Two coupled potential curves

(a) A particle on the line with two internal states has H = −d²/dx² + [[V₁, C], [C, V₂]] (ħ²/2m = 1), with V₁ = x² + 4x, V₂ = x² − x + 4 and C = 3. Enclose its lowest energy E₀.
(b) As in (a), with C = 5.

Bounds are rounded outwards (lower ones down, upper ones up). Gaps and percentages come from the rounded numbers as printed.

(a) Each channel obeys −d²/dx² ≥ W′ − W² with a W of its own. So with Uᵢ = Vᵢ + Wᵢ′ − Wᵢ², H ≥ E if U₁ > E and (U₁ − E)(U₂ − E) ≥ C² everywhere.

The uncoupled oscillators' W₁ = x + 2 and W₂ = x − 1/2 give the constants −3 and 19/4, so E₀ ≥ 7/8 − √((31/8)² + 9) = 7/8 − √1537/8 > −4.026.

Take W₁ = W₂ = 3x/4 + 4/3, and E = −47/12. Then
  U₁ − E = 7x²/16 + 2x + 26/9 = (7/16)(x + 16/7)² + 38/63
  U₂ − E = 7x²/16 − 3x + 62/9
  (U₁ − E)(U₂ − E) − C² = 49x⁴/256 − 7x³/16 − 31x²/18 + 46x/9 + 883/81 = (49/256)(x² − 8x/7 − 32/5)² + (43/90)(x + 104/43)² + 23197/87075
so E₀ ≥ −47/12 > −3.917.

Upper bound. Put exp(−a(x − bᵢ)²/2) in channel i, with overlap exp(−a(b₁ − b₂)²/4). For a = 1, b₁ = −9/5 and b₂ = −7/5, the channels' energies are 1/2 + 1/2 − 99/25 = −74/25 and 1/2 + 1/2 + 184/25 = 209/25, and their coupling is 3e^(−1/25). So E₀ ≤ 27/10 − √((283/50)² + 9e^(−2/25)) < −3.651.

So −3.917 ≤ E₀ ≤ −3.651, a gap of 28% of the height above the lower adiabatic curve's minimum (0.964). Numerically (uncertified) E₀ ≈ −3.6627. On the same scale the lower bounds −4.026 and −3.917 miss it by 38% and 26%, and the upper by 1.2%.

(b) The uncoupled oscillators' W₁ = x + 2 and W₂ = x − 1/2 give the constants −3 and 19/4, so E₀ ≥ 7/8 − √((31/8)² + 25) = 7/8 − √2561/8 > −5.451.

Take W₁ = W₂ = 3x/4 + 11/8, and E = −99/20. Then
  U₁ − E = 7x²/16 + 31x/16 + 1219/320 = (7/16)(x + 31/14)² + 233/140
  U₂ − E = 7x²/16 − 49x/16 + 2499/320
  (U₁ − E)(U₂ − E) − C² = 49x⁴/256 − 63x³/128 − 2177x²/2560 + 8869x/2560 + 486281/102400 = (x + 3/2)²[(49/256)(x − 39/14)² + 267/640] + (1/64)(x + 5)² + 31/400
so E₀ ≥ −99/20 = −4.95.

For a = 1, b₁ = −5/3 and b₂ = −4/3, the channels' energies are 1/2 + 1/2 − 35/9 = −26/9 and 1/2 + 1/2 + 64/9 = 73/9, and their coupling is 5e^(−1/36). So E₀ ≤ 47/18 − √((11/2)² + 25e^(−1/18)) < −4.730.

So −4.950 ≤ E₀ ≤ −4.730, a gap of 24% of the height above the lower adiabatic curve's minimum (0.925). Numerically (uncertified) E₀ ≈ −4.7396. On the same scale the lower bounds −5.451 and −4.950 miss it by 77% and 23%, and the upper by 1.0%.